Onsager's bound for 68 line charges in a round harmonic trap

68 classical line charges (or point vortices) move in a plane: 25 of kind A (charge q = 2, stiffness s = 1), 3 of kind B (charge q = 2, stiffness s = 2), 15 of kind C (charge q = 1, stiffness s = 4) and 25 of kind D (charge q = 2, stiffness s = 6). A pair at distance r has the energy −qq′ ln r, and the trap gives each particle qsρ²/2, where ρ is its distance from the centre. A charge 10 of the same sign is fixed at the centre. Enclose the lowest energy E₀.

Bounds are rounded outwards (lower ones down, upper ones up). Percentage gaps come from the printed bounds.

Onsager's idea is to smear each charge over a disc of radius a. By Newton's theorem that can only lower the repulsions, and it adds the self-energy q²(1/8 − ½ ln a). The result is a charged fluid, whose energy is convex in its density, so it can't lie below the fluid's equilibrium.

The fluid. A layer that encloses the charge y balances at ρ² = y/s, and adds (y/2)(1 − ln(y/s)) per unit charge, whose integral is y²(3/8 − ¼ ln(y/s)). Stiffer kinds lie inside, with empty gaps between them.
kind | y | ρ | energy
D | 10 to 60 | 1.291 to 3.162 | −747.1
C | 60 to 75 | 3.873 to 4.33 | −925.4
B | 75 to 81 | 6.124 to 6.364 | −623.3
A | 81 to 131 | 9 to 11.446 | −9732.8
The total is −12028.6.

Smearing also raises a particle's trap energy by (1/4)qsa². The two costs are least at a² = q/s, when the disc has the fluid's density, and then total q²(3/8 − ½ ln a). The table uses the unrounded a.
kind | a | cost each | cost in all
A | 1.4142 | 0.80685 | 20.2
B | 1 | 1.5 | 4.5
C | 0.5 | 0.72157 | 10.8
D | 0.5774 | 2.59861 | 65.0
Subtracting 100.5 gives E₀ ≥ −12129.1.

The best of 300 numerical descents gives −12129.1 ≤ E₀ ≤ −12118.1. Its particles lie at these ρ:
kind | fluid | crystal | 2a | median distance to the nearest particle of any kind
A | 9.00–11.45 | 25 at 10.18–10.35 | 2.83 | 2.49
B | 6.12–6.36 | 3 at 6.18–6.19 | 2.00 | 2.62
C | 3.87–4.33 | 15 at 4.06–4.14 | 1.00 | 1.44
D | 1.29–3.16 | 10 at 1.77–1.80, 15 at 2.68–2.76 | 1.15 | 1.00

Overlapping discs account for 1.0% of the gap (uncertified, from unrounded values): 25 AA pairs within 2.83, the closest at 2.44 (0.4%) and 38 DD pairs within 1.15, the closest at 0.95 (0.6%). The rest is the smeared crystal's energy above the fluid's. Relative to Σq² = 227, the gap is 4.8%. Other shapes, each at its best size, do no better:
smearing | lower bound | gap
hollow rings | −12140.0 | 9.6%
Gaussian clouds | −12133.5 | 6.8%
discs of one radius, 0.733 | −12148.9 | 14%